Spectral gap of a quantum graph with 13 vertices and 21 wires

The wires are AB, AF, AH, BC, BD, BE, CD, CJ, CL, DF, EH, EK, FI, GI, HK, IL, JL, KM of length 1; DG, GH, GJ of length 2. The Hamiltonian is −d²/dx², with ψ continuous and outgoing slopes that add up to zero at each vertex, so λ₁ = 0. Bound the gap λ₂. How far does it rise when two vertices are merged?

Bounds are rounded outwards (lower ones down, upper ones up). Percentages and ratios come from the printed bounds.

Cutting KM disconnects the graph, so rearrangement compares it only with an interval of the same length 24 (Nicaise): λ₂ ≥ π²/576 ≥ 0.0171.

From above, take ψ linear on each wire, with A = 2, B = 1, C = −3, D = −2, E = 6, F = −2, G = −3, H = 6, I = −4, J = −5, K = 9, L = −5, M = 11.

wire | ℓ | ∫ψ′² | ∫ψ | ∫ψ²
AB | 1 | 1 | 3/2 | 7/3
AF | 1 | 16 | 0 | 4/3
AH | 1 | 16 | 4 | 52/3
BC | 1 | 16 | −1 | 7/3
BD | 1 | 9 | −1/2 | 1
BE | 1 | 25 | 7/2 | 43/3
CD | 1 | 1 | −5/2 | 19/3
CJ | 1 | 4 | −4 | 49/3
CL | 1 | 4 | −4 | 49/3
DF | 1 | 0 | −2 | 4
DG | 2 | 1/2 | −5 | 38/3
EH | 1 | 0 | 6 | 36
EK | 1 | 9 | 15/2 | 57
FI | 1 | 4 | −3 | 28/3
GH | 2 | 81/2 | 3 | 18
GI | 1 | 1 | −7/2 | 37/3
GJ | 2 | 2 | −8 | 98/3
HK | 1 | 9 | 15/2 | 57
IL | 1 | 1 | −9/2 | 61/3
JL | 1 | 0 | −5 | 25
KM | 1 | 4 | 10 | 301/3
all | 24 | 163 | 0 | 1387/3

Its mean is zero, so λ₂ ≤ 163/(1387/3) = 489/1387 ≤ 0.3526.

On all such functions, ∫ψ′² − 0.33∫ψ² has the diagonal (2.67, 3.56, 3.56, 2.95, 2.67, 2.67, 1.73, 2.95, 2.67, 2.06, 2.67, 2.67, 0.89) and the off-diagonals −1.055 for ℓ = 1 and −0.61 for ℓ = 2. Of its pivots 2.67, 3.14, 3.21, 1.98, 2.15, 1.29, 1.39, 0.292, −10.6, 2.88, 2.40, 2.10, 0.067, one is negative, so these functions' gap exceeds 0.33. The rest of a general ψ vanishes at the vertices, adds its energy without a cross term, and costs at least π²/4. By Cauchy–Schwarz, 1/λ₂ ≤ 1/0.33 + 4/π², so λ₂ ≥ 0.2910. Dividing the wires into equal elements, the same two arguments give:

length | nodes | lower | upper | width/upper | time
1 | 16 | 0.333 | 0.345 | 3.5% | 2 ms
1/2 | 40 | 0.3349 | 0.3379 | 0.89% | 3 ms
1/4 | 88 | 0.33536 | 0.33609 | 0.22% | 8 ms
1/8 | 184 | 0.33546 | 0.33565 | 0.057% | 30 ms

On a wire of length ℓ, a solution of energy k² is fixed by its end values, which allows an exact count. The number of levels below k² is Σ⌊kℓ/π⌋ plus the number of negative Gaussian pivots of the vertex matrix with diagonal Σ cot kℓ and off-diagonals −1/sin kℓ.

Here every kℓ is below π, so only the pivots count.

k | pivots, A to M | count
0.57921 | 4.59, 5.39, 5.50, 3.32, 3.66, 2.11, 2.16, −0.187, 72.3, 4.52, 3.77, 3.31, 7.1×10⁻⁵ | 1
0.57922 | 4.59, 5.39, 5.50, 3.32, 3.66, 2.11, 2.16, −0.188, 72.2, 4.52, 3.77, 3.31, −1.2×10⁻⁵ | 2

The count alone gives 0.335484 ≤ λ₂ ≤ 0.335496, and its lower bound is 20 times the first one.

Merging is one constraint, so the new gap lies between λ₂ and λ₃. The same count gives λ₃ ≤ 0.8239, and is repeated for eight of the 78 pairs, starting where the trial ψ differs most.

merged | trial ψ at its vertices | new λ₂ ≥ | new λ₂ ≤ | change of midpoint
J with M | −5, 11 | 0.65066 | 0.65067 | +94%
G with K | −3, 9 | 0.59945 | 0.59946 | +79%
C with E | −3, 6 | 0.60594 | 0.60595 | +81%
A with L | 2, −5 | 0.42103 | 0.42104 | +25%
A with D | 2, −2 | 0.37973 | 0.37974 | +13%
F with J | −2, −5 | 0.35635 | 0.35636 | +6.2%
C with D | −3, −2 | 0.34089 | 0.34090 | +1.6%
J with L | −5, −5 | 0.33583 | 0.33585 | +0.10%

Among these, the largest rise is 94%, for J with M.